The best shape of cluster for the Hubbard model on the tetrahelix at n = 7/6

Spin-½ electrons move on an infinite one-dimensional lattice. The bonds are of three types:
  α (first neighbours): j–(j+1), with t = 1
  β (second neighbours): j–(j+2), with t = 0.25
  γ (third neighbours): j–(j+3), with t = 1
Each site has six bonds.

  H = −Σ_bonds t T_ij + Σ_sites U d_i,

with T_ij = Σ_σ (c†_iσ c_jσ + h.c.), n_i = n_i↑ + n_i↓ and d_i = n_i↑ n_i↓. Here U = 4. There are n = 7/6 electrons per site, and e is the ground-state energy per site.

Which of these clusters of seven sites gives the highest lower bound on e?
  (a) 0 1 4 6 8 10 12
  (b) 0 1 3 5 8 10 13
  (c) 0 1 3 6 9 12 15
  (d) 0 3 4 5 7 10 13
  (e) 0 1 3 4 5 7 10
  (f) 0 1 2 3 5 6 9
  (g) 0 1 2 3 4 6 7
  (h) 0 1 2 3 4 5 7
  (i) 0 1 2 3 4 5 6

Bounds are rounded outwards (lower ones down, upper ones up). Gaps come from the printed numbers.

Averaging a ground state over the lattice's symmetries keeps its energy and gives equivalent terms equal means. So if a cluster operator h has the same total coefficient, for each type of term, as one cell of H − μ Σ n_i, then e − (7/6)μ = ⟨h⟩, which is at least the lowest level λ of h over all sectors of particle number and Sᶻ. Each bound has its own best μ, and a cluster's means refer to a mixture of the lowest states of h with the right density. A cell has one α bond, one β bond and one γ bond, so with the sites numbered as listed, equal weights are:
cluster | bonds | shape | weight of a bond (α, β, γ) | of a site
(a) | α 12, β 34 45 56 67, γ 23 | path | 1, 1/4, 1 | 1/7
(b) | α 12, β 23 34 56, γ 13 45 67 | triangle, four dangling sites | 1, 1/3, 1/3 | 1/7
(c) | α 12, β 23, γ 13 34 45 56 67 | triangle, four dangling sites | 1, 1, 1/5 | 1/7
(d) | α 23 34, β 24 45, γ 12 35 56 67 | two triangles, three dangling sites | 1/2, 1/2, 1/4 | 1/7
(e) | α 12 34 45, β 23 35 56, γ 13 24 46 67 | four triangles, one dangling site | 1/3, 1/3, 1/4 | 1/7
(f) | α 12 23 34 56, β 13 24 45, γ 14 35 46 67 | six triangles, one dangling site | 1/4, 1/3, 1/4 | 1/7
(g) | α 12 23 34 45 67, β 13 24 35 56, γ 14 25 46 57 | nine triangles | 1/5, 1/4, 1/4 | 1/7
(h) | α 12 23 34 45 56, β 13 24 35 46 67, γ 14 25 36 57 | eleven triangles | 1/5, 1/5, 1/4 | 1/7
(i) | α 12 23 34 45 56 67, β 13 24 35 46 57, γ 14 25 36 47 | 13 triangles | 1/6, 1/5, 1/4 | 1/7

Upper bounds come from trial states. Uncorrelated sites, filled at random so as to minimize just the on-site terms, have energy 2/3. A Hartree–Fock state in a doubled cell (local spins up to 0.24, hardly any net spin) gives e ≤ −0.1795. Matrix-product states of bond dimension 16, 40 and 100 give e ≤ −0.1733, −0.2366 and −0.2696. A gap is the distance from a lower bound to −0.2696, relative to the energy 2/3 + 0.2696 ≈ 0.9363 gained over the uncorrelated sites.

Each bound is at its best μ. N lists the particle numbers in one optimal mixture, with uncertified probabilities.
cluster | equal weights | optimized weights | gap | N | seconds
(a) | −2.0550 | −1.7889 | 162% | 6 (0.058), 7 (0.006), 8 (0.647), 9 (0.289) | 3
(b) | −2.0729 | −1.3907 | 120% | 7 (0.20), 8 (0.43), 9 (0.35), 10 (0.01), others (0.01) | 10
(c) | −1.8794 | −1.3300 | 113% | 7 (0.029), 8 (0.775), 9 (0.196) | 2
(d) | −1.2956 | −1.0281 | 81% | 8 (0.83), 9 (0.17) | 2
(e) | −0.9666 | −0.7372 | 50% | 7 (0.019), 8 (0.796), 9 (0.185) | 3
(f) | −0.8623 | −0.7240 | 49% | 8 (0.83), 9 (0.17) | 2
(g) | −0.6947 | −0.5758 | 33% | 8 (0.83), 9 (0.17) | 4
(h) | −0.7020 | −0.5802 | 33% | 8 (0.83), 9 (0.17) | 3
(i) | −0.7060 | −0.5895 | 34% | 8 (0.83), 9 (0.17) | 1

Cluster (g) is best either way. More bonds do not settle it: (i) has 15, against 13 in (g). Reweighting helps (b) most, by 0.6822.

The weights of (a), at μ = 3.63, round to
  h = −T_12 − 0.24 T_34 − 0.01 T_45 − T_23 + 0.73 d_1 + 2.16 d_2 + 0.98 d_3 + 0.13 d_4 − 0.68 n_1 − 2 n_2 − 0.78 n_3 − 0.17 n_4.
With 0, 1, 2, … electrons the lowest levels are about 0.00, −2.92, −5.02, −5.65, −6.014, −6.022, −6.026, −6.026, −6.026, −6.026, −6.026, −6.015, −5.93, −4.83, −3.26. The proved minimum gives e ≥ −6.0257 + 3.63 × 7/6 = −1.7907. A separate certificate, not shown, has less rounded coefficients, and its own minimum over all particle numbers gives −1.7889.

The weights of (h), at μ = 3.56, round to
  h = −0.17 T_12 − 0.2 T_23 − 0.15 T_34 − 0.28 T_45 − 0.2 T_56 − 0.04 T_13 − 0.12 T_24 − 0.09 T_35 − 0.01 T_46 + 0.01 T_67 − 0.15 T_14 − 0.48 T_25 − 0.1 T_36 − 0.27 T_57 + 0.29 d_1 + 0.86 d_2 + 0.29 d_3 + 0.19 d_4 + 1.87 d_5 + 0.2 d_6 + 0.3 d_7 − 0.27 n_1 − 0.73 n_2 − 0.31 n_3 − 0.27 n_4 − 1.52 n_5 − 0.17 n_6 − 0.29 n_7.
The levels are about 0.00, −1.89, −3.19, −3.66, −4.06, −4.32, −4.53, −4.715, −4.736, −4.737, −4.706, −4.62, −4.52, −3.99, −3.12. The proved minimum gives e ≥ −4.7374 + 3.56 × 7/6 ≥ −0.5841. A separate certificate with less rounded coefficients gives −0.5802.

For (g), at μ = 3.57, h is the sum over rows of the coefficient times the average of the operators.
operators | equal share | mean at equal shares (uncertified) | optimized coefficient, rounded
T_ij on α bonds, total −1:
  T_12 | 1/5 | 0.85 | −0.2
  T_23 | 1/5 | 0.61 | −0.16
  T_34 | 1/5 | 0.71 | −0.2
  T_45 | 1/5 | 0.12 | −0.36
  T_67 | 1/5 | 0.82 | −0.08
T_ij on β bonds, total −0.25:
  T_13 | 1/4 | −0.76 | −0.08
  T_24 | 1/4 | 0.09 | −0.1
  T_35 | 1/4 | 0.36 | −0.07
  T_56 | 1/4 | 0.04 | 0
T_ij on γ bonds, total −1:
  T_14 | 1/4 | 0.90 | −0.33
  T_25 | 1/4 | 1.08 | −0.29
  T_46 | 1/4 | 1.28 | −0.21
  T_57 | 1/4 | 1.27 | −0.17
d_i, total 4:
  d_1 | 1/7 | 0.40 | 0.38
  d_2 | 1/7 | 0.23 | 0.63
  d_3 | 1/7 | 0.28 | 0.03
  d_4 | 1/7 | 0.25 | 1.36
  d_5 | 1/7 | 0.21 | 1
  d_6 | 1/7 | 0.22 | 0.36
  d_7 | 1/7 | 0.24 | 0.24
n_i, total −3.57:
  n_1 | 1/7 | 1.37 | −0.34
  n_2 | 1/7 | 1.10 | −0.61
  n_3 | 1/7 | 1.26 | −0.1
  n_4 | 1/7 | 1.12 | −1.15
  n_5 | 1/7 | 1.07 | −0.82
  n_6 | 1/7 | 1.11 | −0.33
  n_7 | 1/7 | 1.14 | −0.22
The levels are about 0.00, −1.61, −2.93, −3.50, −3.99, −4.36, −4.67, −4.733, −4.743, −4.741, −4.716, −4.62, −4.48, −3.90, −3.14. The proved minimum gives e ≥ −4.7431 + 3.57 × 7/6 = −0.5781. A separate certificate with less rounded coefficients gives −0.5758. Equal weights let ⟨T_35⟩ exceed ⟨T_13⟩ by 1.12, and the optimum brings both to about −0.03.

The gap 0.3062 of (g) splits among the terms of H by the difference of their uncertified means:
term | coefficient per site | mean in the bound | in the best trial state | part of the gap
T_ij on α bonds | −1 | 0.5620 | 0.4842 | 0.0778
T_ij on β bonds | −0.25 | −0.0302 | 0.0110 | −0.0103
T_ij on γ bonds | −1 | 1.0149 | 0.7394 | 0.2755
d_i | 4 | 0.2484 | 0.2392 | −0.0368

Two shapes can share H, each adding its own λ. Pairing (g) with (i) gives −0.5720 and with (h) −0.5748, and pairing it with (a), (b), (c), (d), (e) or (f) gains nothing at this precision.

Result: −0.5720 ≤ e ≤ −0.2696, a gap of 32%. The lower bound comes from pairing (g) with (i), by a separate certificate that is not shown. The best mean-field energy found, −0.1795, is too high by 0.0901 to 0.3925.

With U set to zero, the optimized bounds become (a) −3.0405, (b) −2.6223, (c) −2.5679, (d) −2.2461, (e) −1.8655, (f) −1.9138, (g) −1.7261, (h) −1.7229 and (i) −1.7327, so now (h) is best.